A massless particle in a harmonic trap with a Gaussian dimple in one dimension: local-energy bounds for a nonlocal operator

In the continuum in one dimension (ħ = c = 1), H = |p| + V(r), where |p| = √(−∇²), r = |x| and V = r²/2 − 20e^(−2r²). Bound the lowest level E for even parity and odd parity. Gaps are relative to the kinetic energy.

Bounds are rounded outwards (lower ones down, upper ones up). Gaps come from the printed numbers.

Dividing out x turns the odd sector into the radial problem in D = 3 dimensions, and the even one has D = 1. The kernel of |p| is negative off the diagonal, so Barta's inequality survives: E ≥ inf L, with L = V + (|p|ψ)/ψ, for any positive ψ. Take ψ = z^h Q(z), with z = a²/(a² + r²), h = (D + 1)/2 and a polynomial Q. Since z^h is the Poisson kernel, |p| acts on it by a derivative in a, and further derivatives give |p|z^(h+j) = z^h Tⱼ(z)/a, with T₀ = 2hz − 1 and Tⱼ₊₁ = Tⱼ + [Tⱼ/2 − (1 − z)(hTⱼ + zTⱼ′)]/(h + j). For each number of terms, a is chosen anew and linear programs choose Q, which is rounded to integers, and interval arithmetic proves each infimum. The tables show L at a few radii, the Ritz upper bound from the same functions, and the gap between the two bounds.

For even parity, D = 1, and the recursion starts with T₀ = −1 + 2z, T₁ = −1/2 − 2z + 4z², T₂ = −3/8 − 3z/4 − 3z² + 6z³ and T₃ = −5/16 − z/2 − z² − 4z³ + 8z⁴.
- a = 0.3 and Q = 1 give L = V + (−10 + 20z)/3 ≥ −17.17, tightest at r ≈ 0.19. This ψ has ⟨|p|⟩ = 5/3 and ⟨V⟩ ≈ −17.935.
- a = 0.25 and Q = 19 − 6z give L = V + (−64 + 200z − 96z²)/Q ≥ −17, tightest at r ≈ 0.19.
- a = 0.6 and Q = 8 − 33z + 63z² give L = V + (−605 + 1390z − 12840z² + 15120z³)/(24Q) ≥ −16.647, tightest at r ≈ 0.14.
- a = 0.5 and Q = 37 − 164z + 816z² − 319z³ give L = V + (−2581 − 808z − 44560z² + 98752z³ − 40832z⁴)/(8Q) ≥ −16.6321, tightest at r ≈ 0 and 0.27.
- a = 0.6 and Q = 50 + 452z − 1330z² + 4276z³ − 1098z⁴ − 187z⁵ give L ≥ −16.6254, tightest at r ≈ 0 and 0.24.
terms | L(0.025) | L(0.06) | L(0.15) | L(0.3) | L(0.6) | lower | upper | gap | lower bound's time
1 | −16.69 | −16.78 | −17.11 | −16.66 | −11.56 | −17.17 | −16.268 | 42% | 5 ms
2 | −16.92 | −16.91 | −16.97 | −16.55 | −11.57 | −17 | −16.460 | 25% | 0.1 s
3 | −16.640 | −16.642 | −16.647 | −16.602 | −16.624 | −16.647 | −16.6210 | 1.2% | 0.1 s
4 | −16.6308 | −16.6283 | −16.6239 | −16.6303 | −16.5507 | −16.6321 | −16.62374 | 0.39% | 0.2 s
6 | −16.6252 | −16.6250 | −16.6246 | −16.6242 | −16.6229 | −16.6254 | −16.62395 | 0.067% | 0.2 s
With up to eight terms Ritz reaches −16.62396, which leaves a gap of 0.067% of the kinetic energy, itself about 2.16.

For odd parity, D = 3, and the recursion starts with T₀ = −1 + 4z, T₁ = −1/4 − 2z + 6z², T₂ = −1/8 − z/2 − 3z² + 8z³ and T₃ = −5/64 − z/4 − 3z²/4 − 4z³ + 10z⁴.
- a = 0.4 and Q = 1 give L = V + (−5 + 20z)/2 ≥ −12.96, tightest at r ≈ 0.22. This ψ has ⟨|p|⟩ = 15/4 and ⟨V⟩ ≈ −15.497.
- a = 0.5 and Q = 1 + 39z give L = V + (−43 − 296z + 936z²)/(2Q) ≥ −12.71, tightest at r ≈ 0.20.
- a = 0.6 and Q = 3 − 16z + 33z² give L = V + (−125 + 1100z − 7800z² + 10560z³)/(24Q) ≥ −12.361, tightest at r ≈ 0.27.
- a = 0.6 and Q = 14 − 69z + 124z² − 22z³ give L = V + (−1685 + 22000z − 123120z² + 172800z³ − 35200z⁴)/(96Q) ≥ −12.344, tightest at r ≈ 0.24.
- a = 0.8 and Q = 1 + 1041z − 7094z² + 22455z³ − 32241z⁴ + 21820z⁵ give L ≥ −12.30896, tightest at r ≈ 0.20 and 0.45.
terms | L(0.05) | L(0.15) | L(0.3) | L(0.6) | L(1.5) | lower | upper | gap | lower bound's time
1 | −12.55 | −12.84 | −12.76 | −8.98 | −0.93 | −12.96 | −11.747 | 25% | 5 ms
2 | −12.56 | −12.68 | −12.53 | −9.76 | −5.55 | −12.71 | −12.281 | 8.8% | 90 ms
3 | −12.231 | −12.303 | −12.355 | −12.183 | −1.85 | −12.361 | −12.3057 | 1.1% | 0.1 s
4 | −12.294 | −12.327 | −12.333 | −12.331 | 0.06 | −12.344 | −12.3070 | 0.76% | 0.2 s
6 | −12.30725 | −12.30865 | −12.30837 | −12.29928 | −8.493 | −12.30896 | −12.30792 | 0.021% | 0.3 s
With up to eight terms Ritz reaches −12.30793, which leaves a gap of 0.021% of the kinetic energy, itself about 4.89.

The step from even parity to odd parity is between 4.3150 and 4.3175.